Bounds along a uniform stretch of Li₃⁷⁺ (equilateral triangle)

Two electrons move in the continuum around fixed nuclei: Li(1), Li(2) and Li(3) form an equilateral triangle of side R. In atomic units Ĥ = h₁ + h₂ + 1/r₁₂ + 27/R, with h = −∇²/2 − 3/r_Li(1) − 3/r_Li(2) − 3/r_Li(3), and the last term of Ĥ is the Coulomb energy among the centres. A third electron is also added, with its own h and repulsions. The point group is D3h, with Li(1) at (0.58, 0, 0)R, Li(2) at (−0.29, 0.50, 0)R and Li(3) at (−0.29, −0.50, 0)R. Enclose the lowest singlet, triplet, doublet and quartet at R = 0.5, 0.8 and 1.5, and the two-electron levels between those sizes.

Bounds are rounded outwards (lower ones down, upper ones up), with a²L rounded down and the tangents' coefficients up. Gaps come from the printed numbers.

Certified lower bounds on the lowest few levels of h are:

R | 1a₁′ | 1e′ | 1a₂″ | 2a₁′
0.5 | −18.363 | −10.347 | −8.097 | −6.598
0.8 | −13.782 | −9.727 | −6.893 | −5.552
1.5 | −9.164 | −8.196 | −5.097 | −4.605

The electrons' repulsion is positive, so filling those levels gives a lower bound, called bare. Bazley's bound restores part of the repulsion, by the Cauchy–Schwarz inequality 1/r₁₂ ≥ (Q r₁₂ Q)⁻¹ on a set Q of orbital pairs. Correlated Gaussians give the upper bound. If that lies below Bazley's bound ρ on the next level of the same symmetry (or a later one, if several are treated together), their residual, weighted by the inverse kinetic energy, gives a third lower bound (Temple and Lehmann). The lowest singlet has no node and so is totally symmetric, while for other spins the lower bounds are taken over every symmetry and Gaussians are tried in the likeliest. The leading configurations' weights are uncertified. These first tables omit the Coulomb energy among the centres, and give in brackets the gap to the upper bound as a share of the trial function's mean electron repulsion W.

R | lowest singlet found | W | bare | Bazley | ρ | best enclosure
0.5 | ¹A₁′ (1a₁′)² over 99% | 2.301 | −36.726 | −34.475 (6.1%) | −23.803 | [−34.33403116, −34.33402479] (0.00028%)
0.8 | ¹A₁′ (1a₁′)² 99% | 1.661 | −27.564 | −25.899 (5.0%) | −18.375 | [−25.81602557, −25.81601699] (0.00052%)
1.5 | ¹A₁′ (1a₁′)² 95%, (1e′)² 4% | 0.903 | −18.328 | −17.346 (3.1%) | −14.985 | [−17.3176451, −17.3176014] (0.0048%)

R | lowest triplet found | W | bare | Bazley | ρ | best enclosure
0.5 | ³E′ 1a₁′ 1e′ over 99% | 1.456 | −28.710 | −27.252 (2.1%) | −22.225 | [−27.221989, −27.221792] (0.014%)
0.8 | ³E′ 1a₁′ 1e′ over 99% | 1.151 | −23.509 | −22.356 (1.9%) | −17.774 | [−22.3341696, −22.3340861] (0.0073%)
1.5 | ³E′ 1a₁′ 1e′ over 99% | 0.708 | −17.360 | −16.647 (1.2%) | −12.936 | [−16.6386084, −16.6385490] (0.0084%)

R | lowest doublet found | W | bare | Bazley | ρ | best enclosure
0.5 | ²E′ | 5.347 | −47.073 | −41.693 (4.5%) | −37.5 | [−41.4709, −41.4500] (0.39%)
0.8 | ²E′ | 4.168 | −37.291 | −33.070 (4.0%) | −29.415 | [−32.9200, −32.9043] (0.38%)
1.5 | ²E′ | 2.389 | −26.524 | −23.912 (2.4%) | −22.782 | [−23.8930, −23.8551] (1.6%)

R | lowest quartet found | W | bare | Bazley | ρ | best enclosure
0.5 | ⁴A₂′ | 4.136 | −39.057 | −34.847 (1.9%) | −30.35 | [−34.77096, −34.76700] (0.096%)
0.8 | ⁴A₂′ | 3.348 | −33.236 | −29.849 (1.7%) | −25.567 | [−29.79275, −29.79142] (0.040%)
1.5 | ⁴A₂′ | 2.071 | −25.556 | −23.460 (0.92%) | −19.647 | [−23.44281, −23.44094] (0.090%)

R | triplet − singlet with Bazley's bounds | with the best
0.5 | [7.08202479, 7.253208] | [7.11203579, 7.11223916]
0.8 | [3.46001699, 3.5649139] | [3.48184739, 3.48193947]
1.5 | [0.6706014, 0.7074510] | [0.6789930, 0.6790961]

Scaling lengths by R turns R²Ĥ into a kinetic energy plus R times a fixed potential, so for the total energy R²E is concave. At each size a, adding the centres' unrounded energy gives totals L ≤ E ≤ U. Chords of a²L bound R²E from below, and the trial function, of kinetic energy T, gives the tangent a²T + a(U − T)R from above. U is raised by 0.0001, which covers the rounding of T for R ≥ a/2.

a | singlet [L, U] | T | a²L | tangent | halfway to the next size
0.5 | [19.6659, 19.6661] | 14.7306 | 4.9164 | 3.6827 + 2.4678R | E(0.65) ∈ [11.82, 12.45]
0.8 | [7.9339, 7.9341] | 9.4184 | 5.0776 | 6.0278 − 1.1874R | E(1.15) ∈ [2.5, 3.6]
1.5 | [0.6823, 0.6825] | 6.9759 | 1.5351 | 15.6958 − 9.4401R | —

a | triplet [L, U] | T | a²L | tangent | halfway to the next size
0.5 | [26.7780, 26.7784] | 16.5668 | 6.6945 | 4.1417 + 5.1058R | E(0.65) ∈ [16.56, 17.55]
0.8 | [11.4158, 11.4161] | 12.3010 | 7.3061 | 7.8727 − 0.7079R | E(1.15) ∈ [3.9, 5.4]
1.5 | [1.3613, 1.3616] | 8.8942 | 3.0629 | 20.0120 − 11.2989R | —